Handy–Bessis bounds for the double well 0.1x⁸ + x⁶ + 2x⁴ − 10x²

A particle on the whole line has H = ½p² + V, with V = 0.1x⁸ + x⁶ + 2x⁴ − 10x² and ħ = m = 1. V has local minima of −7.19 at x ≈ ±1.10; a local maximum of 0 at x = 0. Bound the lowest level, E₀.

Bounds, including derived ones, are rounded outwards (lower ones down, upper ones up). Widths come from the printed numbers.

The lowest state has no node, so μₜ = ∫xᵗψ dx are the moments of a positive measure. For a test function h, (H − E)h = R with
  R = −0.5h″ + (0.1x⁸ + x⁶ + 2x⁴ − 10x² − E)h.
At E = E₀, ∫Rψ dx = 0. Taking h = xᵗ for even t gives
  0.1μₜ₊₈ + μₜ₊₆ + 2μₜ₊₄ − 10μₜ₊₂ − Eμₜ − 0.5t(t − 1)μₜ₋₂ = 0
With μ₀ = 1, in terms of E, μ₂, μ₄ and μ₆,
  μ₈ = 10E + 100μ₂ − 20μ₄ − 10μ₆
  μ₁₀ = 10 − 100E − 1000μ₂ + 10Eμ₂ + 300μ₄ + 80μ₆
  μ₁₂ = −100 + 800E + 8060μ₂ − 100Eμ₂ − 2600μ₄ + 10Eμ₄ − 500μ₆
  μ₁₄ = 800 − 5000E − 50600μ₂ + 800Eμ₂ + 18150μ₄ − 100Eμ₄ + 2400μ₆ + 10Eμ₆
  μ₁₆ = −5000 + 24000E + 100E² + 244800μ₂ − 4000Eμ₂ − 99500μ₄ + 600Eμ₄ − 5720μ₆ − 200Eμ₆

Their Hankel matrix must be positive. For instance,
  μ₄μ₈ − μ₆² = 10Eμ₄ + 100μ₂μ₄ − 20μ₄² − 10μ₄μ₆ − μ₆² ≥ 0
  μ₆μ₁₀ − μ₈² = −100E² − 2000Eμ₂ + 400Eμ₄ + 10μ₆ + 100Eμ₆ − 10000μ₂² + 4000μ₂μ₄ + 1000μ₂μ₆ + 10Eμ₂μ₆ − 400μ₄² − 100μ₄μ₆ − 20μ₆² ≥ 0
Where that fails, some h has R > 0, which the integral above forbids at E₀. At E = −3.9,
  h = x¹² − 13x¹⁰ + 63x⁸ − 129x⁶ + 72x⁴ + 49x² + 25.6
  h″ = 132x¹⁰ − 1170x⁸ + 3528x⁶ − 3870x⁴ + 864x² + 98
  R = 0.1x²⁰ − 0.3x¹⁸ − 4.7x¹⁶ + 14.1x¹⁴ + 138.1x¹² − 927.8x¹⁰ + 2316.26x⁸ − 2863.5x⁶ + 1777x⁴ − 496.9x² + 50.84
R is positive, with minimum 0.87 at x ≈ ±0.527. As h > 0 too, the local energy E + R/h exceeds E, and E₀ > −3.9 (Barta).
At E = −2.7,
  h = x¹⁰ − 7x⁸ + 10x⁶ + 24.4x⁴ − 51x² − 8
  h″ = 90x⁸ − 392x⁶ + 300x⁴ + 292.8x² − 102
  R = 0.1x¹⁸ + 0.3x¹⁶ − 4x¹⁴ − 11.56x¹² + 112x¹⁰ − 166.9x⁸ − 131x⁶ + 409.88x⁴ − 204.1x² + 29.4
R is positive, with minimum 0.38 at x ≈ ±0.562. Here h changes sign at x ≈ ±1.63. Kept only where h < 0, so that hR < 0, the test function is a trial state of energy below E, so E₀ < −2.7.
The table has the best bounds found as more moments are used, each with an exactly checked h. Diagonalization guides the search for E. The interval's width is relative to the first excitation energy, E₁ − E₀ ≈ 0.166.

moments up to | largest parity block | E₀ | width | seconds
x⁸ | 3 | ≥ −7.192 | — | 0.03
x¹⁰ | 3 | ≥ −7.192 | — | 0.03
x¹² | 4 | ≥ −6.999 | — | 0.03
x¹⁴ | 4 | [−4.840, 0.535] | 32 | 0.04
x¹⁶ | 5 | [−4.832, −2.070] | 17 | 0.04
x²⁰ | 6 | [−3.830, −2.959] | 5.2 | 0.05
x²⁴ | 7 | [−3.818, −3.605] | 1.3 | 0.06
x²⁸ | 8 | [−3.667, −3.631] | 0.22 | 0.08
x³² | 9 | [−3.6539, −3.6495] | 0.027 | 0.09
x⁴⁰ | 11 | [−3.65243, −3.65226] | 0.0010 | 0.1

Any positive factor may multiply both the measure and the test function, which changes the recursion. With moments up to x²⁴, and factors scaled to the diagonalized state's size:

factor | E₀ | width
exp(−0.1x²) | [−3.795, −3.623] | 1.0
exp(−0.3x²) | [−3.723, −3.623] | 0.60
exp(−0.7x²) | [−3.683, −3.586] | 0.58
exp(−0.05x⁴) | [−3.739, −3.638] | 0.61
exp(−0.1x⁴) | [−3.688, −3.645] | 0.26
exp(−0.3x⁴) | [−3.652424, −3.65194] | 0.0029

With the factor exp(−0.3x⁴),
  R = −0.5h″ + 1.2x³h′ + (0.1x⁸ + 0.28x⁶ + 2x⁴ − 8.2x² − E)h
  0.1μₜ₊₈ + 0.28μₜ₊₆ + 2μₜ₊₄ + 0.2(6t − 41)μₜ₊₂ − Eμₜ − 0.5t(t − 1)μₜ₋₂ = 0
At E = −3.68,
  h = x⁸ − 5.7x⁶ + 4.4x⁴ + 16x² + 4.45
  h′ = 8x⁷ − 34.2x⁵ + 17.6x³ + 32x
  h″ = 56x⁶ − 171x⁴ + 52.8x² + 32
  R = 0.1x¹⁶ − 0.29x¹⁴ + 0.844x¹² − 7.168x¹⁰ + 23.105x⁸ − 30.69x⁶ + 17.792x⁴ − 4.01x² + 0.376
R is positive, with minimum 0.058 at x ≈ ±1.01. Also h > 0, so E₀ > −3.68.
At E = −3.6,
  h = x¹⁰ − 14x⁸ + 61x⁶ − 45x⁴ − 146x² − 40
  h′ = 10x⁹ − 112x⁷ + 366x⁵ − 180x³ − 292x
  h″ = 90x⁸ − 784x⁶ + 1830x⁴ − 540x² − 292
  R = 0.1x¹⁸ − 1.12x¹⁶ + 4.18x¹⁴ − 11.62x¹² + 78.8x¹⁰ − 291.28x⁸ + 461.4x⁶ − 310.2x⁴ + 72.4x² + 2
R is positive, with minimum 1.1 at x ≈ ±0.820. Here h changes sign at x ≈ ±2.00, so E₀ < −3.6.

moments up to | E₀ with this factor | width | seconds
x⁸ | ≥ −6.423 | — | 0.02
x¹⁰ | [−4.671, 0.225] | 29 | 0.02
x¹² | [−4.671, −2.997] | 10 | 0.02
x¹⁴ | [−4.376, −3.290] | 6.5 | 0.03
x¹⁶ | [−3.673, −3.290] | 2.3 | 0.03
x²⁰ | [−3.671, −3.6495] | 0.13 | 0.05
x²⁴ | [−3.652424, −3.65194] | 0.0029 | 0.06
x²⁸ | [−3.652406, −3.6523727] | 2.0×10⁻⁴ | 0.08
x³² | [−3.65237712, −3.6523757] | 8.6×10⁻⁶ | 0.1
x⁴⁰ | [−3.652376906, −3.652376902] | 2.4×10⁻⁸ | 0.1

E₀ is concave in the coefficient of x⁸ in V, with slope ⟨x⁸⟩. The same method gives E₀ ≥ −3.67968681 at 0.09 and E₀ ≥ −3.6257182 at 0.11. The chords to E₀ ≤ −3.652376902 at 0.1 put ⟨x⁸⟩ in [2.665, 2.731], and diagonalization gives 2.698.

Let E* be the lowest level for odd states. With test functions x exp(−0.3x⁴) h,
  R = −0.5h″ + (1.2x³ − x⁻¹)h′ + (0.1x⁸ + 0.28x⁶ + 2x⁴ − 7x² − E)h
  0.1μₜ₊₈ + 0.28μₜ₊₆ + 2μₜ₊₄ + 0.2(6t − 35)μₜ₊₂ − Eμₜ − 0.5t(t + 1)μₜ₋₂ = 0
  μ₈ = 10E + 70μ₂ − 20μ₄ − 2.8μ₆
  μ₁₀ = 30 − 28E − 196μ₂ + 10Eμ₂ + 102μ₄ − 12.16μ₆
  μ₁₂ = −84 − 121.6E − 751.2μ₂ − 28Eμ₂ + 114.4μ₄ + 10Eμ₄ + 112.048μ₆
At E = −3.56,
  h = x⁸ − 3x⁶ − 10x⁴ + 31x² + 26.3
  h′ = 8x⁷ − 18x⁵ − 40x³ + 62x
  h″ = 56x⁶ − 90x⁴ − 120x² + 62
  R = 0.1x¹⁶ − 0.02x¹⁴ + 0.16x¹² − 3.1x¹⁰ − 5.73x⁸ + 44.684x⁶ − 62.6x⁴ + 26.26x² + 0.628
R is positive, with minimum 0.32 at x ≈ ±1.04. Also h > 0, so E* > −3.56.
At E = −3.483,
  h = x¹⁰ − 10x⁸ + 25.5x⁶ + 31.6x⁴ − 128.93x² − 111
  h′ = 10x⁹ − 80x⁷ + 153x⁵ + 126.4x³ − 257.86x
  h″ = 90x⁸ − 560x⁶ + 765x⁴ + 379.2x² − 257.86
  R = 0.1x¹⁸ − 0.72x¹⁶ + 1.75x¹⁴ − 4.7x¹² + 24.438x¹⁰ − 68.7304x⁸ + 90.3565x⁶ − 54.3592x⁴ + 11.93681x² + 0.177
R is positive, with minimum 0.048 at x ≈ ±0.838. Here h changes sign at x ≈ ±2.08, so E* < −3.483.
Moments up to x⁴⁰ put E* in [−3.486063674, −3.486063672], and E* − E₀ in [0.166313228, 0.166313234].